A Landau-level droplet of ten spin-polarized fermions at L = 77 with Gaussian repulsion: bounds from smaller clusters

Ten spin-polarized fermions in the plane are restricted to one Landau level, with orbitals of angular momentum 0, 1, 2, … and total angular momentum L = 77, which leaves 5,013 states. A pair of relative angular momentum m (odd) has the energy V_m = (9/10)^m, as for a Gaussian potential in the lowest level. Bound the least interaction energy E.

Bounds are rounded outwards (lower ones down, upper ones up), the certificate's constant down, and the first term of each S(x) up. Gaps come from the printed numbers.

The energy is Σ V_m n_m, where n_m ≥ 0 is the mean number of pairs with that m, so conditions on the n_m bound it from below. The m of the 45 pairs sum to 10/2 times the part of L that isn't in the centre of mass, so Σ m n_m ≤ 10·77/2 = 385, a mean m ≤ 77/9. The optimum, on the convex hull of V_m, is n₇ = 10 and n₉ = 35, with V₇ ≈ 0.4783 and V₉ ≈ 0.3874, so E ≥ 10·0.4783 + 35·0.3874 → 18.34.

The guiding-centre structure factor at wave number √x is a mean square. Averaged over directions, that says S(x) = 5 exp(x/2) + Σ n_m L_m(x) ≥ 0, with Laguerre's L_m. With the first term rounded up, that optimum has S(0.4) ≈ 6.11 + 10·(−0.458) + 35·(−0.492) ≈ −15.7. Imposing it at 19 points up to x = 5 gives 21.25, at n₁ ≈ 10.16, n₅ ≈ 6.39, n₇ ≈ 0.619, n₉ ≈ 11.15, n₁₃ ≈ 5.96 and n₁₅ ≈ 10.71 (rounded afterwards). The rounded certificate is V_m ≥ 0.8328 − 0.0379 m + 0.215 L_m(0.4) + 0.0183 L_m(2) + 0.00196 L_m(4) + 0.00000461 L_m(5) for m = 1, 3, …, 77, so E ≥ 45·0.8328 − 0.0379·385 − 0.215·6.11 − 0.0183·13.6 − 0.00196·36.95 − 0.00000461·60.92 ≥ 21.24. The unrounded certificate, which isn't printed, proves the stronger 21.25.

Clusters give another bound. Let e_k(M) be the least energy of k particles with angular momentum M. Any k of the ten have the same energy per pair as the whole, and a mean internal M ≤ 77(k − 1)/9, so the lower convex hull of e_k over all M ≤ 77 bounds that energy. Only M near the mean are listed, but the hull also takes in the others, bounded by diagonalization or by the hull for k − 1.
k = 3, mean M ≤ 154/9: for M = 13 to 22, e₃ ≥ 1.6209, 1.5152, 1.3897, 1.3897, 1.3093, 1.1914, 1.1914, 1.1313, 1.0214, 1.0214. The hull rests on M = 15 and 18, so E ≥ (45/3)·[(8/27)·1.3897 + (19/27)·1.1914] ≥ 18.75.
k = 4, mean M ≤ 77/3: for M = 21 to 30, e₄ ≥ 3.068, 2.9384, 2.9278, 2.8208, 2.7197, 2.5977, 2.5977, 2.5064, 2.4156, 2.3004. The hull rests on M = 22 and 26, so E ≥ (45/6)·[(1/12)·2.9384 + (11/12)·2.5977] ≥ 19.69.

From above, the best single configuration, in the orbitals 3, 4, 5, 6, 7, 8, 9, 10, 12, 13, has n₁, n₃, …, n₁₅ ≈ 8.45, 5.15, 4.64, 4.75, 4.81, 4.55, 4.08, 3.22 and, from all its unrounded n_m, E ≤ 22.10. Diagonalization gives 7.41, 5.36, 5.67, 5.05, 4.75, 4.16, 3.62, 3.03 and E ≤ 21.82.
bound | largest matrix | E ≥ | gap/21.82 | time
pairs | 1 | 18.34 | 16% | –
pairs and S(x) | 1 | 21.25 | 2.6% | 0.1 s
k = 3 | 40 | 18.75 | 14% | 9 ms
k = 4 | 321 | 19.69 | 9.8% | 0.1 s

For L = 74 to 79, the best of these methods, rerun at each L, put E in [21.82, 22.28], [21.63, 22.02], [21.44, 22.01], [21.25, 21.82], [21.06, 21.60], [20.89, 21.41].